A strict-correlation bound on the ground state of five electrons hopping on 6 sites of a square lattice

A finite lattice model has five spin-½ electrons, at most two per site. The sites are A (0,0), B (1,0), C (2,0), D (3,0), E (1,1), F (2,1):

  A B C D
    E F

The Coulomb pair energy 36/r is rounded to w = 36, 25, 18, 16, 12 at squared distances r² = 1, 2, 4, 5, 9. A pair on one site has w = 50. A trap 4r² around B gives the rounded site energies v = A 4, B 0, C 4, D 16, E 4, F 8. With n_i counting the particles on site i, the Hamiltonian is Ĥ = T + Σ v_i n_i + W, where W is the total repulsion and T hops with amplitude −t = −15 along the bonds AB, BC, BE, CD, CF, EF. E₀ is its lowest eigenvalue.

Bounds are rounded outwards (lower ones down, upper ones up). Gaps come from the printed numbers.

The pair energies are
   A  B  C  D  E  F
A 50 36 18 12 25 16
B    50 36 18 36 25
C       50 36 25 36
D          50 16 25
E             50 36
F                50

Upper bounds. Without hopping, a best configuration (list of occupied sites) is AACDE, with repulsion 50 + 18 + 12 + 25 + 18 + 12 + 25 + 36 + 25 + 16 = 237 and site energy 32, so E₀ ≤ 269. A trial vector from diagonalizing 300 states of least |S_z| gives E₀ ≤ 195.20, with ⟨n⟩ = A 1.46, B 0.57, C 0.60, D 1.02, E 0.64, F 0.71. Gaps are relative to the 73.80 that hopping gains.

Lower bounds. For any potential u, Ĥ = (T + Σ (v_i + u_i) n_i) + (W − Σ u_i n_i). The first part describes free fermions, and is at least the sum of its lowest filled levels, which are rounded down here. The second is classical, and is at least its minimum over the 126 configurations.
1. Take u = 0. The filled levels sum to −2·29.89 − 2·6.50 − 1.38 = −74.16. The classical minimum is 230, at AADDE (tied with AADDF). So E₀ ≥ 155.84 (gap 53%).
2. Take u = −v, which leaves bare hopping. The filled levels sum to −2·33.71 − 2·12.03 − 8.33 = −99.81. The classical minimum is 237 + 32 = 269, at AACDE (tied with AADEF). So E₀ ≥ 169.19 (gap 35%).
3. Take the mean field of the trial occupations, Σ_{j≠i} w_ij ⟨n_j⟩ + 25⟨n_i⟩, rounded and shifted: u = (4, 45, 37, 0, 27, 23). The filled levels sum to −2·2.08 + 2·6.58 + 14.93 = 23.93. The classical minimum is 261 − 117 = 144, at ABBDF. So E₀ ≥ 167.93 (gap 37%).
4. Maximize over u, which is Kohn–Sham theory with the strictly correlated functional, and round: u = (9, 29, 27, 0, 14, 15). The filled levels sum to −2·9.59 + 2·6.94 + 10.18 = 4.88. The classical minimum is 237 − 59 = 178, at AACDE (tied with ABCDF and ABDEF). So E₀ ≥ 182.88 (gap 17%).

Before u is rounded, mixtures of the free ground states and of the classical minima share one density, A 1.37, B 0.63, C 0.60, D 1.00, E 0.77, F 0.63 (uncertified). The determinant of the filled levels is itself a trial state, with energy at most 199.3. The gap of 12.32 has two sources: the trial vector lies 2.83 above step 4's sum of levels and 9.49 above its classical minimum. Eight of the vector's likeliest configurations are
configuration | repulsion W | Σu | W − Σu above its minimum | probability
AACDE | 237 | 59 | 0 | 0.096
AADEF | 233 | 47 | 8 | 0.081
AACDF | 239 | 60 | 1 | 0.077
ABCDE | 258 | 79 | 1 | 0.072
ABDEF | 245 | 67 | 0 | 0.072
ABCDF | 258 | 80 | 0 | 0.064
ABDFF | 248 | 68 | 2 | 0.041
AADFF | 238 | 48 | 12 | 0.041

Changing the hopping, with u optimized anew and each gap relative to that hopping's gain:
t | E₀ ≥, with u = 0 | E₀ ≥, best u | E₀ ≤ | gap
1 | 240.1 | 265.08 | 267.33 | 135%
2 | 235.8 | 260.27 | 264.45 | 92%
8 | 200.6 | 225.73 | 235.88 | 31%
15 | 155.8 | 182.88 | 195.20 | 17%
20 | 123.2 | 151.26 | 164.52 | 13%
80 | −274.0 | −242.60 | −225.58 | 3.4%